13 + 4 unequal charges on the sphere S² with the Coulomb repulsion 1/r

17 classical particles lie on the unit sphere in ℝ³: 13 of kind A with charge q = 1 and 4 of kind B with charge q = 2. A pair at chord distance r has the energy qq′ times 1/r. Enclose the lowest total energy E₀.

Bounds are rounded outwards (lower ones down, upper ones up). Unless stated otherwise, gaps come from the printed bounds.

With t = x·y = 1 − r²/2, two unit charges have f(t) = 1/(2 − 2t)^(1/2). The zonal polynomials of S² are P₁ = t, P₂ = (3t² − 1)/2, P₃ = (5t³ − 3t)/2, P₄ = (35t⁴ − 30t² + 3)/8, … By the addition theorem, Σ_ij z_i z_j P_k(t_ij) ≥ 0 for any weights z.

First take z = q. Then any h = Σ c_k P_k ≤ f with c₁, c₂, … ≥ 0 gives E₀ ≥ [441c₀ − 29h(1)]/2, as Σq = 21 and Σq² = 29. That is the Delsarte–Yudin problem for M = 441/29 ≈ 15.207 equal particles. If their low multipoles vanished, a particle's partners would have Σ t^j = M⟨t^j⟩ − 1, with the uniform average ⟨t^j⟩, that is −1, 4.069, −1, 2.0414, −1, 1.1724, … The best h of degree m touches f at the nodes t of their Gauss or Radau rule, with weights w, and proves 14.5 Σ w f. The table uses the unrounded t and w.
m | t (w) | f(t) | lower bound
1 | −0.070 (14.21) | 0.6835 | 140.7
2 | −1 (3.49), 0.232 (10.72) | 0.5000, 0.8071 | 150.71
3 | −0.620 (6.85), 0.442 (7.36) | 0.5555, 0.9463 | 156.11
4 | −1 (1.46), −0.383 (6.85), 0.522 (5.9) | 0.5000, 0.6013, 1.023 | 157.79
5 | −0.832 (3.19), −0.208 (5.85), 0.557 (5.16) | 0.5224, 0.6433, 1.063 | 158.315

A single h touches f at the same t for all pairs, whatever their charges. Instead give pairs of the kinds a and b their own h_ab = c_ab + Σ G_k[a, b] P_k ≤ f. If the matrices G_k are positive semidefinite, each multipole term T_k = ½ Σ_ij q_i q_j G_k[a_i, a_j] P_k(t_ij) is nonnegative, and E is a constant plus Σ_pairs qq′(f − h_ab) + Σ T_k. A certificate of degree 4, checked in interval arithmetic, is
h_AA = 0.84858 + 0.5855 P₁ + 0.3575 P₂ + 0.1894 P₃ + 0.0686 P₄
h_AB = 0.83779 + 0.5434 P₁ + 0.3034 P₂ + 0.1376 P₃ + 0.0397 P₄
h_BB = 0.82436 + 0.5044 P₁ + 0.2575 P₂ + 0.1005 P₃ + 0.023 P₄
The G_k pass an exact positivity test, with determinants 4.3×10⁻⁵, 4.7×10⁻⁶, 0.00010, 1.7×10⁻⁶. The constant is qq′c_ab for each pair, less ½q² Σ_k G_k[a, a] for each particle:
E₀ ≥ 78 × 0.84858 + 104 × 0.83779 + 24 × 0.82436 − 6.5 × 1.201 − 8 × 0.8854 = 158.21434.

Semidefinite programs give the best certificates. The middle columns are the dual optimum's nearest shell with at least 0.05 partners, as t (partners), and are uncertified.
degree | A around A | A around B | B around B | lower bound | seconds
1 | −0.032 (12) | −0.084 (13) | −0.138 (3) | 140.8 | 0.08
2 | 0.287 (9.44) | 0.212 (9.08) | 0.131 (2.71) | 150.85 | 0.1
4 | 0.605 (4.87) | 0.484 (5.4) | 0.345 (1.57) | 158.223 | 0.2
5 | 0.662 (3.74) | 0.511 (5.41) | 0.338 (1.21) | 158.941 | 0.3
7 | 0.659 (3.21) | 0.539 (6.05) | 0.387 (0.07) | 159.0823 | 0.4
12 | 0.665 (3.08) | 0.536 (6.21) | −0.328 (2.97) | 159.0937 | 0.7
20 | 0.665 (3.08) | 0.536 (6.2) | −0.33 (2.98) | 159.0939 | 0.8

The best of 800 numerical descents (point group C2v) has its nearest pairs in these ranges (up to four in a row).
pairs | t (partners) | energy of all such pairs
A around A | 0.7 to 0.65 (3.23), 0.59 (0.31), 0.17 (0.31), 0.07 to −0.04 (2.92) | 62.26621
A around B | 0.54 to 0.53 (5), −0.11 to −0.22 (5), −0.55 (1), −0.78 to −0.81 (2) | 80.49530
B around B | 0.4 (1), −0.31 (1), −0.91 (1) | 16.36723
So 159.0939 ≤ E₀ ≤ 159.1288. Relative to the correlation energy (the 46.87 saved over random positions), the gap is 1.7% with a single h of degree 5, and with matrices 39% at degree 1, 18% at 2, 1.9% at 4, 0.40% at 5, 0.099% at 7, 0.075% at 12 and 0.074% at 20.

From unrounded values, the last gap comes from f − h on AA pairs (35%), T₇ (12%), f − h on BB pairs (10%), T₄ (6%) and other terms, each no larger (37% in all). In the degree-20 certificate, the top eigenvectors of G₁, G₂, …, times the charges, weight a B 1.81, 1.61, 1.35, 1.01, 0.55, −0.17 times as much as an A, against the charge ratio 2.